Weighted clusters for the mixed-field Ising antiferromagnet on a bond-depleted triangular lattice, J = (1, 1, 0.5), g = 3, h = 0.8

Spins 1/2 with Pauli matrices X, Y, Z sit on an infinite triangular lattice with 4/9 of its bonds removed. Its 2D cell has three sites (A1, A2, B), and A2(−1,1) is A2 shifted by (−1,1) cells. Each cell's five bonds form three symmetry classes:
class 1, J₁ = 1: A1–A2, A1–A2(−1,1) (making chains)
class 2, J₂ = 1: A1–B(0,1), A2–B (making three-site paths)
class 3, J₃ = 0.5: A1–A2(−1,0) (making dimers)
H = Σ J ZᵢZⱼ − h Σ Xᵢ − g Σ Zᵢ counts each bond once, with g = 3 and h = 0.8. Bound the ground-state energy per site, e.

Bounds are rounded outwards (lower ones down, upper ones up). Unless stated otherwise, gaps and percentages come from the printed numbers.

Let z₁, z₂, z₃ be the means of ⟨ZZ⟩ over each class, x(A), x(B) those of ⟨X⟩ over each letter's sites and m(A), m(B) those of ⟨Z⟩ over each letter's sites. Then e = (2/3)z₁ + (2/3)z₂ + (1/6)z₃ − (8/15)x(A) − (4/15)x(B) − 2m(A) − m(B). A site's X term anticommutes with its half of its bonds plus its Z term, of norm 4.75 at an A site and 4 at a B site. Their squares add, so e ≥ −(2/3)√(0.8² + 4.75²) − (1/3)√(0.8² + 4²) ≥ −4.5711.

Any state bounds e from above. These repeat a unit along the given cell vectors, perhaps with commuting or disjoint gates on top, so that interval arithmetic can evaluate them on the infinite lattice.
optimized unit | repeated by | e ≤
three unentangled spins | (1,0) (0,1) | −2.0554
three spins with 5 commuting gates exp(−iθSᶻSᶻ), one a bond, in local axes | (1,0) (0,1) | −2.0696
one 15-site cluster | (2,−3) (1,1) | −2.0692
one 12-site cluster joined by two 4-site gates | (2,−2) (1,1) | −2.0727

For Anderson's cluster bound, spread one cell's total couplings, 2 for z₁, 2 for z₂, 0.5 for z₃, −1.6 for x(A), −0.8 for x(B), −6 for m(A) and −3 for m(B), over the matching terms in a cluster, to make an operator W. Averaged over its symmetry copies, ⟨W⟩ = 3e in the ground state, so e ≥ λ/3 for its lowest eigenvalue λ. The weights can be tuned, and other terms added with weights that cancel over equivalent places, since neither changes that average. These are five of 37 clusters tried with tuned weights, each the best trade-off of bound and simplicity in its size range, except III, picked as a weaker contrast:
I, a pentagon with two of its eight neighbours: A1, A2, B, A1(0,−1), A2(−1,0), A1(−1,0), A2(−1,1)
II, a pentagon with four of its eight neighbours: A1, A2, B, A1(0,−1), A2(−1,0), A2(0,−1), A1(1,−1), A1(−1,0), A2(−1,1)
III, B with its two neighbours and six further sites: B, A2, A1(0,−1), A1(1,0), A2(−1,−1), A2(1,0), A2(0,1), A1(−1,−1), A1(0,−2)
IV, B with its two neighbours and eight further sites: B, A2, A1(0,−1), A1, A2(−1,0), A2(0,−1), A1(1,−1), A1(−1,0), A2(1,−1), A2(−1,1), A1(1,−2)
V, B with its two neighbours and ten further sites: B, A2, A1(0,−1), A1(1,0), A2(−1,−1), A1, A2(−1,0), A2(0,−1), A1(1,−1), A1(−1,0), A2(1,−1), A2(−1,1), A1(1,−2)

The table has certified lower bounds on e, with the number of free weights in brackets. The gap is from a row's best bound to the best trial state's energy, relative to that energy's magnitude, 2.0727.
cluster | sites | bonds by class | equal weights | tuned weights | added pair terms | added three-site terms | gap | seconds
I | 7 | 4+2+1 | −2.3615 | −2.0980 (5) | −2.0972 (21) | −2.0971 (85) | 1.2% | 0.5
II | 9 | 6+2+2 | −2.8296 | −2.0923 (9) | −2.0891 (49) | not run | 0.79% | 2
III | 9 | 4+2+2 | −2.4501 | −2.1133 (4) | −2.1129 (7) | none free | 1.9% | 0.3
IV | 11 | 8+2+2 | −2.8222 | −2.0893 (5) | −2.0864 (26) | not run | 0.66% | 2
V | 13 | 8+2+4 | −3.1098 | −2.0863 (8) | −2.0823 (44) | not run | 0.46% | 32
On V, tuned weights close 99% of the gap from −3.1098 and added pair terms 0.39%. The 7 sites of I beat the 9 of III by 0.0158.

Number the sites of II from 1 to 9. Each row's terms share its weight evenly.
for | terms | equal weight | mean in a ground state of that W | tuned weight
z₁ | 1–2, 4–5 | 2/3 | −0.909 | 1.02
z₁ | 1–9, 5–8 | 2/3 | 0.840 | 0.73
z₁ | 2–7, 4–6 | 2/3 | −0.946 | 0.25
z₂ | 2–3, 3–4 | 2 | −0.960 | 2
z₃ | 1–5 | 0.25 | 0.865 | 0.51
z₃ | 6–7 | 0.25 | 0.944 | −0.01
x(A) | 1, 5 | −0.4 | 0.361 | −1.09
x(A) | 2, 4 | −0.4 | 0.231 | −0.38
x(A) | 6, 7 | −0.4 | 0.236 | 0
x(A) | 8, 9 | −0.4 | 0.421 | −0.13
x(B) | 3 | −0.8 | 0.161 | −0.8
m(A) | 1, 5 | −1.5 | 0.931 | −2.36
m(A) | 2, 4 | −1.5 | −0.972 | −2.91
m(A) | 6, 7 | −1.5 | 0.972 | −0.16
m(A) | 8, 9 | −1.5 | 0.907 | −0.57
m(B) | 3 | −3 | 0.987 | −3
Equal weights let m(A) be −0.972 on site 2 but 0.972 on the equivalent site 6. Tuning gives these two terms the weights −1.5 and −0.080, and both means become 0.371 in a mixture of the tuned W's lowest states. With these rounded weights, interval Cholesky factorization proves W ≥ −6.2778, so e ≥ −2.0926. The table's −2.0923 comes from a separate certificate, with the weights tuned to seven decimals.

That optimum still tells apart operators that the lattice makes equivalent. Added terms equalize the sets (a) and (b) in turn, each the best of up to four tried, using two of the 40 further free weights.
set | added terms | mean just before its turn | weight
(a) | Y₁Y₇, Y₅Y₆ | −0.030 | 0.067
(a) | Y₄Y₈, Y₂Y₉ | −0.123 | −0.067
(b) | Z₂Z₄ | −0.077 | 0.056
(b) | Z₈Z₉ | −0.162 | −0.056
The 16 earlier weights are now 1.007, 0.685, 0.308, 2, 0.466, 0.034, −1.074, −0.404, −0.101, −0.021, −0.8, −2.252, −3.019, −0.307, −0.422, −3. With this rounding, W ≥ −6.2704, so e ≥ −2.0902, a gain of 0.0024. With unrounded weights, the two steps bring 54% and 46% of the gain. The table's −2.0891 comes from a separate certificate, with all 49 free weights tuned to seven decimals.

The best lower bound is the table's entry for V with added pair terms, whose certificate isn't printed. So −2.0823 ≤ e ≤ −2.0727, which is 0.0173 to 0.0269 below the unentangled state's −2.0554. Diagonalizing 12 sites with periods (2,−2) (1,1) gives an uncertified −2.0850, which the lower bound rules out for the infinite lattice.
uncertified mean | optimum of cluster V | best trial state | difference × coefficient in e
z₁ | −0.1881 | −0.2637 | −0.0504
z₂ | 0.3054 | 0.2860 | −0.0129
z₃ | −0.1439 | −0.2149 | −0.0118
x(A) | 0.7012 | 0.6583 | 0.0229
x(B) | 0.3921 | 0.3722 | 0.0053
m(A) | 0.3756 | 0.3414 | 0.0684
m(B) | 0.9066 | 0.9186 | −0.0120
The last column adds up to 0.0095, which differs from cluster V's gap of 0.0096 owing to rounding.

Retuning cluster IV, without added terms, at other values of h gives these bounds, beside some of its uncertified means:
h | e ≥ | x(A) | x(B)
0.2 | −1.8502 | 0.22 | 0.07
0.4 | −1.8989 | 0.40 | 0.16
0.6 | −1.9790 | 0.58 | 0.28
1 | −2.2183 | 0.77 | 0.49
1.2 | −2.3581 | 0.80 | 0.56
1.6 | −2.6576 | 0.84 | 0.65
Used as a trial state at another h, the original ground state has energy e + (−(2/3)x(A) − (1/3)x(B))(h − 0.8), which can't be below that row's bound. Since e ≤ −2.0727, h = 1.2 gives (2/3)x(A) + (1/3)x(B) ≤ (−2.3581 + 2.0727)/(−0.4) ≤ 0.714 and h = 0.6 gives (2/3)x(A) + (1/3)x(B) ≥ (−1.9790 + 2.0727)/0.2 ≥ 0.468.